A ring of 23 squares around 2/5 of a flux quantum

A B C D E ·
F ○ G H I J
K ○ ○ ○ L M
N O P Q R ·
S T U V W ·

A flux f = 2/5 threads the hole ○, and the lettered unit squares are field-free, with Neumann walls. Bound the lowest eigenvalue λ₁ of the continuum magnetic Laplacian.

Bounds, including those on the difference between two levels, are rounded outwards (lower ones down, upper ones up). Gaps and that difference come from the printed bounds.

For an upper bound, let ψ have constant modulus, and let its phase change only across the strips from the hole to the outside: B, F and K of length 1; CG, DH, LM, OT, PU and QV of length 2; GHIJ of length 4. They cross at right angles in G and H, and add like resistors, to Σ1/length = 25/4, so λ₁ ≤ (4π/5)²/(23×25/4) ≤ 0.0440.

From below, split ψ into its means on the squares and a remainder, which costs at least π². That gives 1/λ₁ ≤ 1/a + 1/π², where a is the lowest level of the squares' graph Laplacian, with the phase 4π/5 on NO and ST. Less 0.0242, that matrix has these Gaussian pivots:

square | neighbours | diagonal | pivot
A | B F | 1.9758 | 1.976
B | A C | 1.9758 | 1.470
C | B D G | 2.9758 | 2.295
D | C E H | 2.9758 | 2.540
E | D I | 1.9758 | 1.582
F | A K | 1.9758 | 1.233
G | C H | 1.9758 | 1.420
H | D G I | 2.9758 | 1.423
I | E H J L | 3.9758 | 2.054
J | I M | 1.9758 | 1.489
K | F N | 1.9758 | 1.093
L | I M R | 2.9758 | 2.311
M | J L | 1.9758 | 0.527
N | K O S | 2.9758 | 2.016
O | N P T | 2.9758 | 2.480
P | O Q U | 2.9758 | 2.573
Q | P R V | 2.9758 | 2.587
R | L Q W | 2.9758 | 1.505
S | N T | 1.9758 | 1.355
T | O S U | 2.9758 | 1.371
U | P T V | 2.9758 | 1.356
V | Q U W | 2.9758 | 1.325
W | R V | 1.9758 | 0.00071

All 23 are positive, so a > 0.0242 and λ₁ ≥ 0.0241. On Crouzeix–Raviart triangles of diameter h:

h | edges | Liu's bound | linear Ritz | gap/Ritz | time
1 | 154 | 0.0261 | 0.0313 | 17% | 20 ms
1/2 | 584 | 0.0274 | 0.0295 | 7.1% | 40 ms
1/4 | 2272 | 0.02802 | 0.02884 | 2.8% | 80 ms
1/8 | 8960 | 0.02826 | 0.02858 | 1.1% | 0.4 s

Given Liu's bound on a higher level, Lehmann–Goerisch with quartic elements encloses two.

f | graph bound | given | λ₁ | λ₂ | strips' bound
1/16 | 0.000636 | λ₃ ≥ 0.26 | 0.0007486 to 0.0007487 | 0.1531 to 0.1532 | π²/9200 ≤ 0.00108
1/8 | 0.00253 | λ₃ ≥ 0.275 | 0.002986 to 0.002987 | 0.1412 to 0.1413 | π²/2300 ≤ 0.00430
1/4 | 0.00998 | λ₃ ≥ 0.32 | 0.01177 to 0.01178 | 0.1105 to 0.1106 | π²/575 ≤ 0.0172
3/8 | 0.0215 | λ₃ ≥ 0.371 | 0.02541 to 0.02543 | 0.08155 to 0.08157 | 9π²/2300 ≤ 0.0387
2/5 | 0.0241 | λ₃ ≥ 0.381 | 0.02841 to 0.02842 | 0.07665 to 0.07666 | 64π²/14375 ≤ 0.0440
7/16 | 0.0277 | λ₃ ≥ 0.395 | 0.03260 to 0.03261 | 0.07037 to 0.07038 | 49π²/9200 ≤ 0.0526
1/2 | 0.0309 | λ₃ ≥ 0.407 | 0.03628 to 0.03629 | 0.06536 to 0.06537 | 4π²/575 ≤ 0.0687

At f = 1/2 they avoid crossing by 0.0290 to 0.0291, and the lower quartic state has these probabilities, in percent and uncertified:

0.2 1.1 2.8 4.3 5.2   ·
0.1   ○ 3.5 4.6 5.6 6.2
1.2   ○   ○   ○ 6.3 6.5
3.0 4.2 5.4 6.2 6.6   ·
3.9 4.6 5.5 6.3 6.7   ·